One electron in F₂H₃²⁰⁺, with neighbouring nuclei 0.5 bohr apart

Nuclei of charges 9, 9, 1, 1 and 1 are fixed at the two apices and then the waist of a triangular bipyramid with all edges 0.5 bohr. In atomic units and in the continuum, an electron has h = −∇²/2 − Σ Zₖ/rₖ. Bound its lowest level E.

Final and intermediate bounds are rounded outwards (lower ones down, upper ones up), with their coefficients rounded in the safe direction and distances between nuclei down. Gaps come from the printed bounds.

1. The united atom. With kinetic shares 3/7, 3/7, 1/21, 1/21, 1/21, h is an average of atoms of charge 21, so E ≥ −21²/2 = −220.5.

2. One function on each nucleus. With K = (κ² − ∇²)/2, each 1/rₖ is K/κ on e^(−κrₖ) and at most K/(2κ) on its K-orthogonal complement (Coulomb Sturmians). In K's inner product their normalized overlap is S = (1 + κd)e^(−κd) at distance d. So h's nth level is at least −κ²/2 if Σ Zₖ + λₙ ≤ 2κ, where λₙ is the nth largest eigenvalue of SₖₗZₗ.
At κ = 15.1, S is at most 0.0045 (d = 0.5) and 0.0001 (d = 0.5√(8/3)), and λ₁ is at most the largest row sum with the weights 1, 1, 0.01, 0.01, 0.01:
nuclei 1 and 2: 9 + 0.03·0.0045 + 9·0.0001 ≤ 9.002
nuclei 3, 4 and 5: 1 + (18.02·0.0045)/0.01 = 9.109
As 21 + 9.109 ≤ 2·15.1, E ≥ −15.1²/2 ≥ −114.01.

3. A ball around each nucleus. For any vector field F, −∇² ≥ div F − F². Take F outward, of size Z(1 − x²) with x = r/a, in disjoint balls of radius a, and zero outside. In a ball that leaves the potential −W, with W ≤ Z²(1 − x²)²/2 + 2Zx/a + Σ Zₖ/(dₖ − ax), summed over the other nuclei at distances dₖ. That sum is convex, so it lies below its chord. The resulting quartic is convex for x ≥ 0.6, and below that x² − x⁴/2 ≥ 0.82x². Outside the balls the attraction is harmonic, so it peaks on a surface, where it's below W. Hence E ≥ −max W.
Nuclei 1 and 2, a = 0.35: the chord runs from 3/0.5 + 9/0.8164 ≤ 17.03 to 3/0.15 + 9/0.4664 ≤ 39.30, so
W ≤ 57.53 + 73.70x − 81x² + 81x⁴/2 ≤ max(57.53 + 73.70²/(4·66.42), 90.73) = 90.73.
Nuclei 3, 4 and 5, a = 0.15: the chord runs from 20/0.5 = 40 to 20/0.35 ≤ 57.15, so
W ≤ 40.5 + 30.49x − x² + x⁴/2 ≤ max(40.5 + 0.6·30.49 − 0.36·0.82, 70.49) = 70.49.
So E ≥ −90.73.

4. A trial state. Put e^(−s) at nucleus 1, with s = 9r. Its kinetic energy is (1/2)·9², and its potential is 9·v(s), with v = 1/s − (1/s + 1)e^(−2s).
Charge 9 at the centre: v = 1.
Charge 3 at distance 0.5: s = 4.5 and v ≥ 0.22207.
Charge 9 at distance 0.5√(8/3): s ≤ 7.3485 and v ≥ 0.13608.
So E ≤ (1/2)·9² − 9·(9 + 3·0.22207 + 9·0.13608) ≤ −57.51.

Result: −90.73 ≤ E ≤ −57.51. Relative to the trial state's total binding, 57.51, the gaps are 283% (united atom), 98.2% (Sturmians) and 57.8% (balls). The nuclei repel by 57/0.5 + 81/(0.5√(8/3)) ≥ 213.20, so the total is at least 122.47, above the −81/2 of separated nuclei.

Second case. Nuclei of charges 9, 9, 1, 1 and 1 are fixed at the two apices and then the waist of a triangular bipyramid with all edges 0.8 bohr.

1. The united atom. As in the last case.

2. A ball around each nucleus.
Nuclei 1 and 2, a = 0.56: the chord runs from 3/0.8 + 9/1.306 ≤ 10.65 to 3/0.24 + 9/0.746 ≤ 24.57, so
W ≤ 51.15 + 46.07x − 81x² + 81x⁴/2 ≤ max(51.15 + 46.07²/(4·66.42), 56.72) ≤ 59.14.
Nuclei 3, 4 and 5, a = 0.24: the chord runs from 20/0.8 = 25 to 20/0.56 ≤ 35.72, so
W ≤ 25.5 + 19.06x − x² + x⁴/2 ≤ max(25.5 + 0.6·19.06 − 0.36·0.82, 44.06) = 44.06.
So E ≥ −59.14.

3. A trial state. Put e^(−s) at nucleus 1, with s = 9r. Its kinetic energy is (1/2)·9², and its potential is 9·v(s), with v = 1/s − (1/s + 1)e^(−2s).
Charge 9 at the centre: v = 1.
Charge 3 at distance 0.8: s = 7.2 and v ≥ 0.13888.
Charge 9 at distance 0.8√(8/3): s ≤ 11.758 and v ≥ 0.085048.
So E ≤ (1/2)·9² − 9·(9 + 3·0.13888 + 9·0.085048) ≤ −51.13.

Result: −59.14 ≤ E ≤ −51.13. Relative to the trial state's total binding, 51.13, the gaps are 331% (united atom) and 15.7% (balls). The nuclei repel by 57/0.8 + 81/(0.8√(8/3)) ≥ 133.25, so the total is at least 74.11, above the −81/2 of separated nuclei.

Third case. Nuclei of charges 9, 9, 1, 1 and 1 are fixed at the two apices and then the waist of a triangular bipyramid with all edges 3 bohr.

1. The united atom. As in the last case.

2. A ball around each nucleus.
Nuclei 1 and 2, a = 1.95: the chord runs from 3/3 + 9/4.898 ≤ 2.838 to 3/1.05 + 9/2.948 ≤ 5.911, so
W ≤ 43.338 + 12.31x − 81x² + 81x⁴/2 ≤ max(43.338 + 12.31²/(4·66.42), 15.148) ≤ 43.91.
Nuclei 3, 4 and 5, a = 1.05: the chord runs from 20/3 ≤ 6.667 to 20/1.95 ≤ 10.26, so
W ≤ 7.167 + 5.498x − x² + x⁴/2 ≤ max(7.167 + 0.6·5.498 − 0.36·0.82, 12.165) ≤ 12.17.
So E ≥ −43.91.

3. A trial state. Put e^(−s) at nucleus 1, with s = 9r. Its kinetic energy is (1/2)·9², and its potential is 9·v(s), with v = 1/s − (1/s + 1)e^(−2s).
Charge 9 at the centre: v = 1.
Charge 3 at distance 3: s = 27 and v ≥ 0.037037.
Charge 9 at distance 3√(8/3): s ≤ 44.091 and v ≥ 0.022680.
So E ≤ (1/2)·9² − 9·(9 + 3·0.037037 + 9·0.022680) ≤ −43.33.

Result: −43.91 ≤ E ≤ −43.33. Relative to the trial state's total binding, 43.33, the gaps are 409% (united atom) and 1.3% (balls). The nuclei repel by 57/3 + 81/(3√(8/3)) ≥ 35.53, so the total is at least −8.38, above the −81/2 of separated nuclei.